Exactly solvable pieces for the spin-1 Heisenberg model on the bilayer honeycomb lattice, J = (1, 1)

Spins 1 sit on the infinite bilayer honeycomb lattice. Its 2D cell has four sites (A1 to A4), and A2(−1,0) is A2 shifted by (−1,0) cells. Each cell's eight bonds form two symmetry classes:
class 1, J₁ = 1: A1–A2, A1–A2(−1,0), A1–A2(0,−1), A3–A4, A3–A4(1,0), A3–A4(0,1) (in a layer, making separate nets)
class 2, J₂ = 1: A1–A4, A2–A3 (rungs, making dimers)
H = Σ J Sᵢ·Sⱼ counts each bond once, with ħ = 1. Bound the ground-state energy per site, e.

Decimal bounds are rounded outwards (lower ones down, upper ones up). Gaps and percentages come from the printed numbers.

Let cₖ be the mean of ⟨S·S⟩ over class k. The classes have 3/2 and 1/2 bonds per site, so e = (3/2)c₁ + (1/2)c₂. An operator inequality on a small piece, averaged over its symmetry copies, constrains c₁ and c₂ in any state. Minimizing e under such constraints gives a lower bound. A piece's sites are numbered as listed, and a sum of spins shares its letter with its quantum number.

Single bonds allow −2 ≤ c₁, c₂ ≤ 1, so e ≥ −4, with the optimum c = (−2, −2).

Stars.
(a) On the four-arm star {A1, A2, A4, A2(−1,0), A2(0,−1)}, K = S₂+S₃+S₄+S₅ and T = S₁+K give S₁·K = (1/2)T(T+1) − (1/2)K(K+1) − 1, with minimum −5 at (K, T) = (4, 3) (next −4 at (3, 2), then −3 at (2, 1)). Its bonds 1–2, 1–4, 1–5 (class 1) and 1–3 (class 2) give 3c₁ + c₂ ≥ −5, which the last optimum's −8 violates.
By (a), e = (1/2)(3c₁ + c₂) ≥ −5/2, now at c = (−1, −2).

Complete multipartite pieces.
(b) On the square {A1, A3, A2, A4} (opposite corners first), K = S₁+S₂, L = S₃+S₄ and T = K+L give K·L = (1/2)T(T+1) − (1/2)L(L+1) − (1/2)K(K+1), with minimum −6 at (K, L, T) = (2, 2, 0) (next −5 at (2, 2, 1)). Its bonds 1–3, 2–4 (class 1) and 1–4, 2–3 (class 2) give 2c₁ + 2c₂ ≥ −6, which the last optimum's −6 just meets.
They gain nothing, as c = (−1, −2) still satisfies the one inequality kept for these pieces.

Trial states give upper bounds.
Put A2 and A4 down and A1 and A3 up in every cell. Then 6 of 6 and 2 of 2 bonds are antiparallel, so c = (−1, −1) and e ≤ −2.
On each antiparallel bond, with i up and j down, now apply exp(−2iθ SˣᵢSʸⱼ), and write s = sin θ, u = cos θ. These gates commute, and a partner of spin S shortens a site's mean spin by u^(2S). Summing 2S over a site's partners gives m = 8. With g = uᵐ⁻¹, a gated bond's ⟨S·S⟩ is multiplied by gᵢgⱼ + s(gᵢ + gⱼ):
  c₁ = −u¹⁴ − 2su⁷
  c₂ = −u¹⁴ − 2su⁷
At s = 0.13, c ≈ (−1.13247, −1.13247) and e ≤ −2.2649.

Each row keeps the pieces above it, except in the last column. Gaps run from the exact fractions above to the −2.2649 of the gated state, relative to its magnitude.
pieces added | inequalities kept for these pieces (the strongest for each left side) | e ≥ | gap | e ≥ from these and single bonds
single bonds | 4 | −4.0000 | 77% | −4.0000
stars | 4 | −2.5000 | 10% | −2.5000
complete multipartite pieces | 1 | −2.5000 | 10% | −3.5000
The last column also rests on:
  for complete multipartite pieces, e = c₁ + (1/4)(2c₁ + 2c₂) ≥ −2 − 3/2 = −7/2
Of the inequalities kept in all rows together, three aren't printed above, as no bound in the table needs them.

So −2.5000 ≤ e ≤ −2.2649. With e ≤ −2.2649, the inequalities above force c₁ ≤ −0.843.

Varying J₂ alone also uses:
  3c₁ ≥ −4, from equal weights on the three-arm star {A1, A2, A2(−1,0), A2(0,−1)}
The bound is then a broken line:
J₂ | optimal c | e ≥
0 to 1 | (−4/3, −1) | −2 − (1/2)J₂
1 to 2 | (−1, −2) | −3/2 − J₂